Closing an energy window from both sides: 12 electrons in 8 orbitals of thionyl imide with its S–O bond stretched to 3.40 Å

Thionyl imide (HNOS, SMILES N=S=O), with its S–O bond stretched from 1.44 to 3.40 Å. It lies in the xy plane. Bond lengths in Å: N–S 1.52. We keep 12 electrons in 8 atom-centred combinations of RHF/cc-pVDZ orbitals, and freeze the other 20. They are 1 = s(S), 2 = sp(N), 3 = p(O), 4 = pz(O), 5 = pz(N), 6 = pz(S), 7 = p(S), 8 = p′(O).

H = Σ h_pq E_pq + ½ Σ (pq|rs)(E_pq E_rs − δ_qr E_ps), where E_pq = a_p†a_q + b_p†b_q, and a and b annihilate up and down electrons. Our bounds are for this finite model, defined by these rounded integrals, with h_pq = h_qp, (pq|rs) = (qp|rs) = (rs|pq) and all others zero. All energies are in millihartree.
h11 = −4001, h22 = −3756, h33 = −3940, h44 = −3939, h55 = −3656, h66 = −3596, h77 = −3614, h88 = −3972, h12 = 44, h13 = −1, h17 = −113, h18 = −8, h27 = −92, h28 = 4, h37 = −1, h38 = −2, h45 = −2, h46 = 3, h56 = −85, h78 = −13
(11|11) = 563, (11|22) = 245, (11|33) = 160, (11|44) = 160, (11|55) = 266, (11|66) = 469, (11|77) = 475, (11|88) = 165, (22|22) = 769, (22|33) = 129, (22|44) = 129, (22|55) = 634, (22|66) = 282, (22|77) = 272, (22|88) = 131, (33|33) = 802, (33|44) = 722, (33|55) = 125, (33|66) = 150, (33|77) = 161, (33|88) = 722, (44|44) = 802, (44|55) = 125, (44|66) = 150, (44|77) = 161, (44|88) = 722, (55|55) = 708, (55|66) = 313, (55|77) = 290, (55|88) = 128, (66|66) = 485, (66|77) = 427, (66|88) = 154, (77|77) = 478, (77|88) = 167, (88|88) = 802
(12|12) = 2, (15|15) = 2, (16|16) = 91, (17|17) = 99, (25|25) = 73, (26|26) = 2, (27|27) = 3, (34|34) = 40, (38|38) = 40, (48|48) = 40, (56|56) = 7, (57|57) = 1, (67|67) = 27, (78|78) = 1
(11|27) = −5, (11|38) = 1, (11|56) = −10, (11|78) = 2, (22|12) = −5, (22|17) = 9, (22|18) = −1, (22|27) = 2, (22|28) = −1, (22|38) = −1, (22|56) = −16, (33|12) = −2, (33|13) = 1, (33|17) = 24, (33|18) = 6, (33|27) = −1, (33|28) = −2, (33|37) = 1, (33|45) = 1, (33|46) = −2, (33|56) = −1, (33|78) = 7, (44|12) = −2, (44|13) = 1, (44|17) = 24, (44|18) = 6, (44|27) = −1, (44|28) = −2, (44|37) = 1, (44|45) = 1, (44|46) = −2, (44|56) = −1, (44|78) = 7, (55|12) = −6, (55|17) = 1, (55|18) = −1, (55|27) = 9, (55|56) = −12, (55|78) = 1, (66|12) = −5, (66|27) = 3, (66|56) = 2, (66|78) = 2, (77|12) = −5, (77|18) = −1, (77|27) = 2, (77|38) = 1, (77|56) = −1, (77|78) = 1, (88|12) = −2, (88|13) = 1, (88|17) = 26, (88|18) = 7, (88|27) = −2, (88|28) = −2, (88|37) = 1, (88|45) = 1, (88|46) = −2, (88|56) = −1, (88|78) = 8
(12|17) = −6, (12|27) = −1, (12|56) = −1, (14|48) = 1, (15|16) = −9, (15|25) = −3, (16|25) = 7, (16|26) = −4, (16|48) = −1, (17|18) = 1, (17|27) = −3, (17|78) = −2, (25|26) = −7, (25|67) = 3, (26|57) = 1, (27|56) = 2, (37|38) = 1, (47|48) = 1

We want a narrow window on the energy E of the lowest singlet. Is the lower bound or the trial state more at fault? The variational 2-RDM (two-electron reduced density matrix) lower bound, or bootstrap, is a semidefinite program. Its unknowns are the one- and two-body moments (expectation values), and it minimizes ⟨H⟩ under conditions that the true state meets. The moments that it finds, the minimizer, need not be those of any state. They can be taken real, and averaged over spin rotations and the changes of orbitals' signs that leave H unchanged. We start with the sum rules ⟨N⟩ = 12, ⟨E_pq N⟩ = 12⟨E_pq⟩ and ⟨S²⟩ = 0, and with ⟨O†O⟩ ≥ 0 for every O that removes two electrons (the P condition), adds two (Q) or moves one (G). At each step we try further conditions, going on to larger ones, up to a limit, if none gains much. We shortlist them by their results, and from that list keep the cheapest that gains at least three quarters as much as the best. We then try some larger trial states, and take the smallest that would gain more than that condition did. As if full CI were out of reach, we allow at most 285 coefficients.

For orbital 1, say, α1 = a1†a1, β1 = b1†b1, α1′ = 1 − α1, n1 = E11, m1 = 2 − n1, q1 = n1 − 1, and z1 and s1 project on zero and single occupation. A configuration lists the number of electrons in each orbital. The upper bound comes from a cheap configuration-interaction (CI) trial state, here CI with a fixed number of electrons in each group of orbitals (2 in {1}, 3 in {2,7}, 3 in {3,8}, 1 in {4}, 3 in {5,6}), at −26424.580. Its main configurations, with their weights rounded down, are 22111212 62.2%, 22112112 15.0%, 21112122 9.7%, 21111222 8.1%, 22211211 3.1%, 22212111 0.75%. We pair the orbitals whose charges are most anticorrelated in the minimizer, and later add configurations in order of their gains in perturbation theory. Numbers are computed in floating point unless they are called proved. Proved bounds are rounded outwards. Unproved energies and gains can be off by 1 in their last digit, as we round them so that they add up. Working uses the printed numbers, an expectation value given without working uses the unrounded moments, and a 0 may be a small number rounded.

Step 1. P, Q and G give −26439.998, which leaves a gap of 15.418. We show a few of the moments, rounded, in units of 10⁻⁴. We mostly pick ones that differ a lot from the trial state's, or that a test below depends on.
moment | meaning | trial state | minimizer
m3 | holes in p(O) | 9524 | 3448
q8 | excess electrons in p′(O) | 9524 | 4188
s6 | pz(S) singly occupied | 2601 | 4171
s8 | p′(O) singly occupied | 476 | 5676
q5q6 | excess electrons in pz(N) times excess electrons in pz(S) | 0 | −941
E65 | an electron from pz(N) to pz(S) | 4152 | 5104
E87 | an electron from p(S) to p′(O) | 0 | −1009
Against the trial state, the minimizer changes the terms of H that move no electrons by +11.08. Among the others, it saves most on moving an electron from pz(N) to pz(S) (−23.97).

Erdahl's T1 condition is ⟨O†O + OO†⟩ ≥ 0 for any sum O of products of three annihilators. The three-body terms cancel. T2 is like T1, but for products of a creator followed by two annihilators. The negative eigenvalues of the whole T1 matrix, over spin orbitals, add up to −1555 in those units, with most weight on products of the orbitals 556 (28%), 566 (12%), 255 (9%) and 447 (9%). Those of T2 add up to −18042, led by 8†56 (3%), 4†56 (2%), 7†44 (2%) and 8†44 (2%).

To find the numbered tests, we scan thousands of simple inequalities at the minimizer, and pick a few that it breaks, favouring short ones with a large estimated gain.

(1) X = q4 + q8 − m3, the electrons in p(O), pz(O) and p′(O) less 4, takes integer values, so X² ≥ X.
⟨X⟩ = ⟨q4 + q8 − m3⟩ = 857 + 4188 − 3448 = 1597
⟨X²⟩ = ⟨2 + m3 + 2 z3 − s4 − s8 − 2 m3q4 − 2 m3q8 + 2 q4q8⟩ = 20000 + 3448 + 2(12) − 9066 − 5676 − 2(568) − 2(3443) + 2(−192) = 324
⟨½X(X − 1)⟩ = ½(324) − ½(1597) = −636.5, which is impossible. The trial state gives 0.

(2) This tests the amplitude for moving an electron from pz(N) to pz(S) with the T1 operators u = a5b5a6 and v = a5a6b6, writing (u,v) for ⟨u†v + vu†⟩.
(u,u) = ⟨α5β5α6 + α5′β5′α6′⟩ = ⟨½ − ½ s5 + ½ q5q6⟩ = 5000 − ½(7292) + ½(−941) = 883.5
(v,v) = ⟨α5α6β6 + α5′α6′β6′⟩ = ⟨½ − ½ s6 + ½ q5q6⟩ = 5000 − ½(4171) + ½(−941) = 2444
(u,v) = ⟨b6†b5 − b6†b5α5 − b6†b5α6⟩ = ⟨−½ E65n6 + ½ E65m5⟩ = −½(4514) + ½(896) = −1809
For O = 5u + 3v, (O,O) = 25(883.5) + 9(2444) + 30(−1809) = −10186.5, which is impossible. The trial state gives 3527.

Braces limit O to some orbitals. Three sets in braces give the orbitals for each of O's three factors. Doublet or quartet limits O to that spin. We can ask that a few orbitals have a positive reduced density matrix, with only the electron numbers and spins that the other orbitals can complete. Its higher moments are new unknowns, shared with any other condition on those orbitals.
A condition's cost is its number of Lagrange multipliers: one for an equation or inequality, and r(r + 1)/2 for each spin block with r rows, which makes 6304 for P, Q and G. Its least eigenvalue is that of its matrix at the current minimizer, in the moments' units, with a row for each distinct product of operators. Its gain is the rise in the bound when we add it and solve again. A density matrix has a row for each allowed state. Higher moments are chosen to make the least eigenvalue as large as possible, even where kept conditions share them.
To search for good orbitals for a type of condition, we estimate the gains of many choices, solve with up to three of the most promising, and list the best. Other candidates may just take the orbitals of a numbered test. In all we solve with 12 conditions, and list 8.
condition | cost | least eigenvalue | gain
(1) alone | 1 | – | 10.580
(2) with any coefficients | 3 | −306 | 3.802
density matrix of {5,6} | 15 | −76 | 5.214
T1 on {2,5,6} | 37 | −308 | 3.860
density matrix of {3,4,8} | 91 | −20 | 10.631
T2 on {5,6,7} | 423 | −58 | 0.151
quartet T2 on {3,7,8}†{2,5,6,7}{4,5,6,7} | 465 | −159 | 0.033
density matrix of {2,5,6,7} | 507 | −23 | 13.302
We keep (1) alone, and the gap falls to 4.838.

We can also lower the upper bound. The trial state has 16 coefficients, one for each spin-adapted configuration, and we try some with more.
trial state | coefficients | fall in energy
the same CI with 22111221, 22112121 and 12111222 added | 22 | 0.421
CI with no singly occupied orbital (DOCI) | 28 | −417.132
CISD (up to two electrons moved from 22111212) | 196 | 0.494
CI with at most two singly occupied orbitals | 196 | −11.654
The condition gained more, so the trial state stays.

Step 2.
moment | meaning | trial state | minimizer
m3 | holes in p(O) | 9524 | 516
q8 | excess electrons in p′(O) | 9524 | 379
q5q6 | excess electrons in pz(N) times excess electrons in pz(S) | 0 | −505
E65 | an electron from pz(N) to pz(S) | 4152 | 4815
E74E84 | electrons from pz(O) to p(S) and from pz(O) to p′(O) | 0 | −1880

The negative eigenvalues of T1 add up to −6423, led by 448 (16%), 788 (11%), 778 (8%) and 447 (8%). Those of T2 add up to −40343, led by 4†78 (6%), 4†57 (4%), 8†45 (4%) and 4†58 (4%).

(3) X = q5 + q6, the electrons in pz(N) and pz(S) less 2, takes integer values, so X² ≥ X.
⟨X⟩ = ⟨q5 + q6⟩ = 2257 + 6401 = 8658
⟨X²⟩ = ⟨2 − s5 − s6 + 2 q5q6⟩ = 20000 − 7381 − 3468 + 2(−505) = 8141
⟨½X(X − 1)⟩ = ½(8141) − ½(8658) = −258.5, which is impossible. The trial state gives 0.

T2′ extends T2 by letting each of its two squares add its own single annihilators, on any of the same orbitals, to O.
(4) This tests the amplitude for moving two electrons from pz(O) to p(S) and p′(O) with the T2′ operators u = b7†a4b4, v = α4′a8 and w = β4a8.
(u,u) = ⟨α4β4β7′ + α4′β4′β7⟩ = ⟨½ − ½ s4 − ½ q4q7⟩ = 5000 − ½(8955) − ½(741) = 152
(v,v) = ⟨α4′α8 + α4′α8′⟩ = ⟨½ − ½ q4⟩ = 5000 − ½(403) = 4798.5
(w,w) = ⟨β4α8 + β4α8′⟩ = ⟨½ + ½ q4⟩ = 5000 + ½(403) = 5201.5
(u,v) = ⟨−a8†b7†b4a4⟩ = ⟨−½ E74E84⟩ = −½(−1880) = 940
(u,w) = ⟨a8†b7†b4a4⟩ = ⟨½ E74E84⟩ = ½(−1880) = −940
(v,w) = ⟨β4 − α4β4⟩ = ⟨½ s4⟩ = ½(8955) = 4477.5
For O = 2u − v + w, (O,O) = 4(152) + 4798.5 + 5201.5 − 4(940) + 4(−940) − 2(4477.5) = −5867, which is impossible. The trial state gives 0.

We solve with 11 conditions, and list 8.
condition | cost | least eigenvalue | gain
(3) alone | 1 | – | 2.049
T1 on {5,6} | 3 | −162 | 0.868
(4) with any coefficients | 6 | −1006 | 0.120
density matrix of {5,6} | 15 | −41 | 2.049
quartet T2 on {4,7,8}†{4,6,7}{5,6,7} | 171 | −750 | 0.133
(4) for every choice of orbitals | 336 | – | 0.116
density matrix of {2,5,6,7} | 507 | −11 | 2.864
T2 on {4,6,7,8}†{4,7,8}{4,7,8} | 744 | −1354 | 0.171
We keep the density matrix of {2,5,6,7}, and the gap falls to 1.974.

trial state | coefficients | fall in energy
the same CI with 22111221, 22112121 and 12111222 added | 22 | 0.421
the same CI with 22111221, 22112121, 12111222, 22121112, 22211220, 22211202, 22011222 and 22102212 added | 28 | 0.499
CISD (up to two electrons moved from 22111212) | 196 | 0.494
multireference CISD (up to two electrons moved from 22111212 or 22112112) | 244 | 0.730
The condition gained more, so the trial state stays.

Step 3.
moment | meaning | trial state | minimizer
m3 | holes in p(O) | 9524 | 2019
q8 | excess electrons in p′(O) | 9524 | 1893
s8 | p′(O) singly occupied | 476 | 7655
q7q8 | excess electrons in p(S) times excess electrons in p′(O) | 1786 | −245
E65 | an electron from pz(N) to pz(S) | 4152 | 4427
Against the trial state, the minimizer changes the terms of H that move no electrons by +12.70. Among the others, it saves most on moving an electron from pz(N) to pz(S) (−7.08), then an electron from p(S) to p′(O) (−5.95).

The negative eigenvalues of T1 add up to −4066, led by 448 (14%), 778 (9%), 447 (9%) and 578 (8%). Those of T2 add up to −34568, led by 4†57 (4%), 4†78 (3%), 4†48 (3%) and 4†47 (3%).

(5) X = q7 + q8 − m2, the electrons in sp(N), p(S) and p′(O) less 4, takes integer values, so X² ≥ X.
⟨X⟩ = ⟨q7 + q8 − m2⟩ = 2287 + 1893 − 1804 = 2376
⟨X²⟩ = ⟨2 + m2 + 2 z2 − s7 − s8 − 2 m2q7 − 2 m2q8 + 2 q7q8⟩ = 20000 + 1804 + 2(2) − 7675 − 7655 − 2(1791) − 2(413) + 2(−245) = 1580
⟨½X(X − 1)⟩ = ½(1580) − ½(2376) = −398, which is impossible. The trial state gives 0.

We solve with 25 conditions, and list 9. From a long list like this one we also drop some at random, but never the best of all.
condition | cost | least eigenvalue | gain
(5) alone | 1 | – | 0.055
density matrix of {5,6} | 15 | 0.01 | 0.000
density matrix of {2,7,8} | 91 | −33 | 0.065
T1 on {2,4,7,8} | 220 | −473 | 0.038
density matrix of {4,5,7,8} | 507 | −38 | 0.314
density matrices of {2,4,7,8} and {4,5,7,8} | 1014 | −42 | 0.374
quartet T2 on {3,4,8}†{2,5,6,7,8}{4,5,6,7,8} | 1035 | −591 | 0.086
quartet T2 on {2,4,5,7,8}†{2,4,5,6,7,8}{3,4,5,6,7,8} | 5565 | −645 | 0.166
T1 on {2,3,4,5,6,7,8} | 6958 | −597 | 0.185
The last addition has cut the gain of the density matrix of {5,6} from 2.049 to 0.000. We keep the density matrix of {4,5,7,8}, and the gap falls to 1.660.

trial state | coefficients | fall in energy
the same CI with 22111221, 22112121 and 12111222 added | 22 | 0.421
the same CI with 22111221, 22112121, 12111222, 22121112, 22211220, 22211202, 22011222 and 22102212 added | 28 | 0.499
CISD (up to two electrons moved from 22111212) | 196 | 0.494
multireference CISD (up to two electrons moved from 22111212 or 22112112) | 244 | 0.730
We move to the same CI with 22111221, 22112121 and 12111222 added, at −26425.001, and the gap falls to 1.239.

We stop here, as the conditions' gains have become small next to their total so far.

These three additions cost 1015. Leaving out each addition in turn would lose 0.129, 2.579 and 0.314. For comparison, with the last trial state, P, Q and G would leave 10.500 with all of T1 at a cost of 15792, or 12.716 with all of T2′ at a cost of 164856.

For the conditions that we kept, the Lagrange multipliers write H as a constant plus terms with nonnegative expectation values (a sum-of-squares certificate, too long to print). Rounding them and the trial state, checking in exact arithmetic and rounding the result outwards proves −26426.241 ≤ E ≤ −26425.001.
Evaluating the certificate in the trial state shows where the remaining gap is, rounded so as to add up: 0.239 in Q, 0.763 in G, 0.108 in (1), 0.043 in the density matrix of {2,5,6,7} and 0.086 in the density matrix of {4,5,7,8}. The other condition has under 0.001. Full CI, which is affordable here, gives −26425.343, so 0.342 of the gap is the trial state's own error.